Two-electron density-matrix bounds for sextet FFeO, (11e, 8o)

The model geometry, chosen for the sextet, is Cs, with these bond lengths in Å: Fe–O 1.64; Fe–F 1.77. Angle: F–Fe–O 148°. H is the Coulomb Hamiltonian of 11 electrons in the 8 natural orbitals of a ⁶A′ CASSCF/cc-pVDZ solution, with 16 inner orbitals (13 a′, 3 a″) kept full. This finite model is defined by its integrals in double precision, and its lower bounds say nothing about the continuum.

Orbitals (Cs labels; main atomic weights):
1 (a′): σ(Fe–O); O 2p 80%, Fe 3d 17%
2 (a′): π(Fe–O); O 2p 64%, Fe 3d 35%
3 (a″): π(Fe–O); O 2p 58%, Fe 3d 41%
4 (a″): π*(Fe–O); Fe 3d 58%, O 2p 40%
5 (a′): π*(Fe–O); Fe 3d 63%, O 2p 34%
6 (a′): σ*(Fe–O); Fe 3d 73%, O 2p 16%
7 (a′), 8 (a″): Fe 3d

The determinant Φ with occupations |22211111⟩ and unpaired spins up lies at −1436.6877 hartree. E is H's lowest sextet eigenvalue, in millihartree (mEh) from there, and −E will be called the correlation energy. How closely does each positivity condition bound E, and what does it forbid?

Energy bounds are rounded outwards (lower ones down, upper ones up). The gaps and percentages that follow come from the printed numbers, and are rounded down where marked ≥.

⟨H⟩ is linear in the one- and two-electron density matrices (the moments), so its minimum under conditions that every state obeys is a lower bound, here certified in interval arithmetic. The minimizing moments are called the optimum. With annihilators a, occupations n = a†a and their total N, ⟨B†B⟩ ≥ 0 for any linear combination B of monomials aa (D), a†a† (Q) or a†a (G). For aaa (T1) or a†aa (T2), the three-electron terms cancel in ⟨B†B + BB†⟩ ≥ 0. T2′ is ⟨B†B + CC†⟩ ≥ 0, where C is of type a†aa and B adds single annihilators to it. The moments are averaged over the sextet (Ψ's below, too), and obey the sum rules ⟨S²⟩ = 35/4 and ⟨X(N − 11)⟩ = 0 for X = 1 or a†a. So the 11 electrons form 27/2 singlet and 83/2 triplet pairs, and the 5 holes 0 and 10. The 583 distinct moments fill blocks of these sizes.
operators | A′ | A″
D, Q, spin 0 | 21 | 15
D, Q, spin 1 | 13 | 15
G, spin 0 | 34 | 30
G, spin 1 | 34 | 30
T1, spin 1/2 | 85 | 83
T1, spin 3/2 | 25 | 31
T2, spin 1/2 | 260 | 252
T2, spin 3/2 | 110 | 114

H couples Φ by V = 181 mEh to a function with occupations |21122111⟩ that lies Δ = 470 above it, so those two alone reach about Δ/2 − √(V² + Δ²/4) = −62. Full CI (31 ⁶A′ functions) gives a state Ψ with the leading weights |22211111⟩ 0.831, |21122111⟩ 0.083, |12121211⟩ 0.032, |11212211⟩ 0.025, |11122211⟩ 0.019, |12211211⟩ 0.0040 and occupations 1.920, 1.870, 1.863, 1.137, 1.130, 1.080, 1.000, 1.000. Ψ proves E ≤ −102.041 and is numerically exact, so a lower bound's gap to that is its own slack. Among cheaper upper bounds, CISD (25 functions) gives −85.9, with excitations counted by orbital occupations.

In the ladder, Pauli caps each spin orbital at one electron. An eigenvalue is the least value of a condition's mean square over B with coefficients of norm 1, and the last column has those below −10⁻⁵ of the next two conditions, at each optimum.
conditions | E ≥ | gap | gap over −E | seconds | eigenvalues
D | −10968 | 10865.959 | 10649% | 0.2 | Q −4.2, G −23
D+Pauli | −10824 | 10721.959 | 10508% | 0.3 | Q −1.0, G −8.7
DQ | −631 | 528.959 | 518% | 0.3 | G −1.4, T1 −0.50
DG | −231.1 | 129.059 | 126% | 0.5 | Q −0.30, T1 −0.11
DQG | −109.12 | 7.079 | 6.9% | 0.5 | T2 −0.028
DQG+T1 | −109.12 | 7.079 | 6.9% | 1.1 | T2 −0.028, T2′ −0.028
DQG+T2 | −104.72 | 2.679 | 2.6% | 8.1 | T2′ −0.0022
DQG+T1+T2 | −104.72 | 2.679 | 2.6% | 10 | T2′ −0.0022
DQG+T1+T2′ | −103.238 | 1.197 | 1.2% | 10 | –

D alone lets orbital 8 [Fe 3d] hold 5.13 electrons, and Pauli closes 1.3% of the D gap.

The D+Pauli optimum violates Q, for example on orbital 8 [Fe 3d]. For B = a†₈↑a†₈↓, B†B = (1−n₈↑)(1−n₈↓) = 1 − n₈↑ − n₈↓ + n₈↑n₈↓ has the rounded mean 0.000 in Ψ, but −1.000 in that optimum. In all, Q closes 95% of the D+Pauli gap. Imposing this inequality alone gives E ≥ −10760, or 0.6% of the gain from Q.

The DQ optimum violates G, for example on orbitals 4 [π*(Fe–O)], 6 [σ*(Fe–O)] and 7 [Fe 3d]. Take B₁ = a†₄↑a₆↑ and B₂ = a†₄↑a₇↑.
rounded mean of | Ψ | DQ
B₁†B₁ = (1−n₄↑)n₆↑ = n₆↑ − n₄↑n₆↑ | 0.154 | 0.044
B₂†B₂ = (1−n₄↑)n₇↑ = n₇↑ − n₄↑n₇↑ | 0.144 | −0.048
B₁†B₂ = (1 − n₄↑)a†₆↑a₇↑ | 0.000 | 0.455
The last column's −0.048 for B₂ is already impossible, and the cross term makes it worse. For B = B₁ − B₂, ⟨B†B⟩ = 0.044 − 0.048 − 2×0.455 = −0.914, against 0.298 in Ψ. In all, G closes 99% of the DQ gap. Imposing this 2×2 block alone gives E ≥ −628, or 0.6% of the gain from G. All of G on these 3 orbitals gives E ≥ −626, or 1.0% of that gain.

The DG optimum violates Q, for example on orbitals 3 [π(Fe–O)] and 4 [π*(Fe–O)]. Take B₁ = a†₄↑a†₄↓ and B₂ = a†₃↑a†₃↓.
rounded mean of | Ψ | DG
B₁†B₁ = (1−n₄↑)(1−n₄↓) = 1 − n₄↑ − n₄↓ + n₄↑n₄↓ | 0.000 | 0.030
B₂†B₂ = (1−n₃↑)(1−n₃↓) = 1 − n₃↑ − n₃↓ + n₃↑n₃↓ | 0.000 | −0.012
B₁†B₂ = a₄↓a₄↑a†₃↑a†₃↓ = a†₃↑a†₃↓a₄↓a₄↑ | 0.000 | −0.183
The last column's −0.012 for B₂ is already impossible, and the cross term makes it worse. For B = B₁ + B₂, ⟨B†B⟩ = 0.030 − 0.012 − 2×0.183 = −0.348, against 0.000 in Ψ. In all, Q closes 95% of the DG gap. Imposing this 2×2 block alone gives E ≥ −227.3, or 3.1% of the gain from Q. All of Q on these 2 orbitals gives E ≥ −220.1, or 9.0% of that gain.

T1 adds next to nothing to DQG.

T2 closes 62% of the DQG gap. Its eigenvalue −0.028 at that optimum belongs to B = 0.37 a†₄↑a₈↑a₇↑ + 0.19 n₈↑a₅↑ + 0.18 a†₄↓a₈↑a₇↓ + 0.18 a†₄↓a₈↓a₇↑ + 0.18 n₇↑a₅↑ + …

T2 closes 62% of the DQG+T1 gap. Its eigenvalue −0.028 at that optimum belongs to B = 0.37 a†₄↑a₈↑a₇↑ + 0.19 n₈↑a₅↑ + 0.18 a†₄↓a₈↑a₇↓ + 0.18 a†₄↓a₈↓a₇↑ + 0.18 n₇↑a₅↑ + …

T2′ closes 55% of the DQG+T1+T2 gap. Its eigenvalue −0.0022 at that optimum belongs to B = 0.36 a₅↑ + 0.35 a₇↑ + 0.21 n₈↑a₇↑ − 0.20 n₄↑a₅↑ + 0.17 a†₄↓a₅↓a₄↑ + …

The optima's moments, here and above, are uncertified. In this selection, n with no arrow counts both spins, and S is an orbital's spin.
rounded mean of | Ψ | DQG+T1+T2′ | DQG+T1 | DQG | DQ
n₁ | 1.920 | 1.910 | 1.881 | 1.881 | 1.622
n₂ | 1.870 | 1.854 | 1.804 | 1.804 | 1.598
n₃ | 1.863 | 1.845 | 1.787 | 1.787 | 1.583
n₄ | 1.137 | 1.138 | 1.135 | 1.135 | 1.088
n₅ | 1.130 | 1.130 | 1.128 | 1.128 | 1.337
n₆ | 1.080 | 1.082 | 1.088 | 1.088 | 1.539
n₇ | 1.000 | 1.021 | 1.088 | 1.088 | 1.232
n₈ | 1.000 | 1.021 | 1.089 | 1.089 | 1.001
S₇·S₈ | 0.250 | 0.237 | 0.191 | 0.191 | 0.003
S₆·S₇ | 0.230 | 0.225 | 0.210 | 0.210 | 0.013

So −103.238 ≤ E ≤ −102.041. CISD provably holds at least 85.9/109.12 ≥ 78.7% of the correlation energy by DQG, and 85.9/103.238 ≥ 83.2% by DQG+T1+T2′.